Sturmian bounds for H₆⁵⁺ as a hexagon

Nuclei 1–6, each of charge 1, are fixed in order around a regular hexagon of side 2.5 about the origin of the xy plane, with 1 on the x axis. An electron in ℝ³, at distances r₁, …, r₆ from them, has H = −½Δ − 1/r₁ − … − 1/r₆ in atomic units. We enclose its ground energy E.

Bounds are rounded outwards (lower ones down, upper ones up). Gaps come from the printed bounds.

The point group D₆h makes all 6 sites equivalent. The table gives the distances Rᵢⱼ, the potential of the other charges Zⱼ, and ⟨H⟩ (rounded up) in each nucleus's own 1s orbital. Distances, overlaps and matrices are shown rounded, but used unrounded.
site | to 1 | to 2 | to 3 | to 4 | to 5 | to 6 | Σ Zⱼ/Rᵢⱼ | 1s energy
1 | 0 | 2.5 | 4.33 | 5 | 4.33 | 2.5 | 1.46 | −1.94
Site 1 gives E ≤ −1.94, and merging all 6 units of charge gives E ≥ −18.

In the inner product of −½Δ + k²/2, k/rᵢ = Σₙ Pᵢₙ/n, where Pᵢₙ projects on the n² Sturmians of shell n about site i (hydrogen orbitals, all with exponent k). So H ≥ −k²/2 exactly when K = Σ ZᵢPᵢₙ/n is at most k (Birman–Schwinger). Past shell N, replacing 1/n by 1/(N+1) raises K and gives a lower bound on E, while replacing it by 0 gives an upper bound. As Σₙ Pᵢₙ = 1, either leaves a finite matrix.

For N = 1, K ≤ 3 + ½Σ ZᵢPᵢ₁, and that sum's nonzero eigenvalues are those of Mᵢⱼ = S(Rᵢⱼ)Zⱼ, with the overlap S(R) = (1+kR)e^(−kR). For a positive v, the top one lies between the least and greatest (Mv)ᵢ/vᵢ (Collatz–Wielandt). At k = 3.55, S(2.5) = 0.0014 and the rest are under 0.0005. Each row sums to 1 + 2×0.0014 + …, which unrounded is at most 1.003. So K ≤ 3 + 1.003/2 ≤ 3.55, and E ≥ −6.30125.
For the upper bound, K ≥ Σ ZᵢPᵢ₁. At k = 1.33, S(2.5) = 0.156, S(4.33) = 0.021 and S(5) = 0.0099. Each row sums to 1 + 2×0.156 + 2×0.021 + 0.0099, which unrounded is at least 1.363. So K reaches 1.363 ≥ 1.33, and E ≤ −0.88445.

For N = 2, K ≤ 2 + Σ Zᵢ(2Pᵢ₁/3 + Pᵢ₂/6). The ground state is positive, hence symmetric, which leaves 3 functions: the 1s, the 2s and the 2p that points away from the centroid, each summed over equivalent sites and divided by the root of their number. With w = kR, overlaps along a bond are e^(−w) times −2w²/3 (1s, 2s), 1+w−2w²/3+w³/3 (2s, 2s), 2w(1+w)/3 (1s, facing 2p), w(1+w−w²)/3 (2s, facing 2p), 1+w−w³/3 (parallel 2pσ) and 1+w+w²/3 (2pπ). At k = 2.7, let G be the Gram matrix, and d be 2.7 − 2 divided by 2Zᵢ/3 or Zᵢ/6. Then G ≤ diag(d) proves K ≤ k.
G | 1s | 2s | 2p | d
1s | 1.018 | −0.073 | −0.042 | 1.05
2s | −0.073 | 1.196 | 0.108 | 4.2
2p | −0.042 | 0.108 | 1.104 | 4.2
diag(d) − G has the positive pivots 0.0316, 2.84 and 3.02, so E ≥ −3.645.

More shells, with k tuned, give these bounds in interval arithmetic. Only functions invariant under D₆h are needed, as the ground state is positive.
N | functions | tail 6/(N+1) | lower | upper | gap/(−E) | time
1 | 1 | 3 | −6.14 | −0.90 | 237% | 10 ms
2 | 3 | 2 | −3.60 | −1.24 | 107% | 10 ms
3 | 7 | 3/2 | −2.69 | −1.62 | 48% | 10 ms
4 | 13 | 6/5 | −2.38 | −1.92 | 21% | 10 ms
6 | 34 | 6/7 | −2.245 | −2.155 | 4.1% | 10 ms
8 | 70 | 2/3 | −2.226 | −2.194 | 1.4% | 20 ms
12 | 203 | 6/13 | −2.2170 | −2.2072 | 0.44% | 70 ms
16 | 444 | 6/17 | −2.2150 | −2.2110 | 0.18% | 0.2 s
20 | 825 | 2/7 | −2.2143 | −2.2121 | 0.099% | 0.8 s
From N = 12 to 20 the gap falls like N^−2.9. The upper bound passes site 1's −1.94 by N = 6. An uncertified Ritz calculation in 294 Gaussians gives −2.2134.

A cut only misprices the weight beyond it. Here, uncertified, are the N = 20 trial state's weights ⟨Pᵢₙ⟩ in percent, the Gaussians' ⟨1/rᵢ⟩ = −∂E/∂Zᵢ, and the same derivative of the N = 2 lower bound.
site | n=1 | 2 | 3 | 4 | 5 | 6 | n>6 | ⟨1/rᵢ⟩ | at N=2
1 | 10.6 | 13.9 | 18.8 | 20.9 | 16.2 | 10.0 | 9.6 | 0.437 | 1.16
So ⟨−½Δ⟩ ≈ −2.213 + 6×0.437 ≈ 0.41.

Multiplying every length by t, at N = 20, with the nuclear repulsion U ≥ 4.385/t:
t | E | gap/(−E) | E + U at least
0.25 | [−6.35577, −6.35500] | 0.012% | 11.1
0.5 | [−3.84979, −3.84880] | 0.026% | 4.92
0.75 | [−2.7958, −2.7943] | 0.054% | 3.05
1 | [−2.2143, −2.2121] | 0.099% | 2.17
1.25 | [−1.8478, −1.8444] | 0.18% | 1.66
1.5 | [−1.5982, −1.5932] | 0.31% | 1.32
2 | [−1.290, −1.278] | 0.94% | 0.902
E rises with t (Lieb–Simon), so each row's lower bound holds out to the next, starting from −18 at t = 0. That keeps E + U above hydrogen's −0.5 for all t ≤ 2.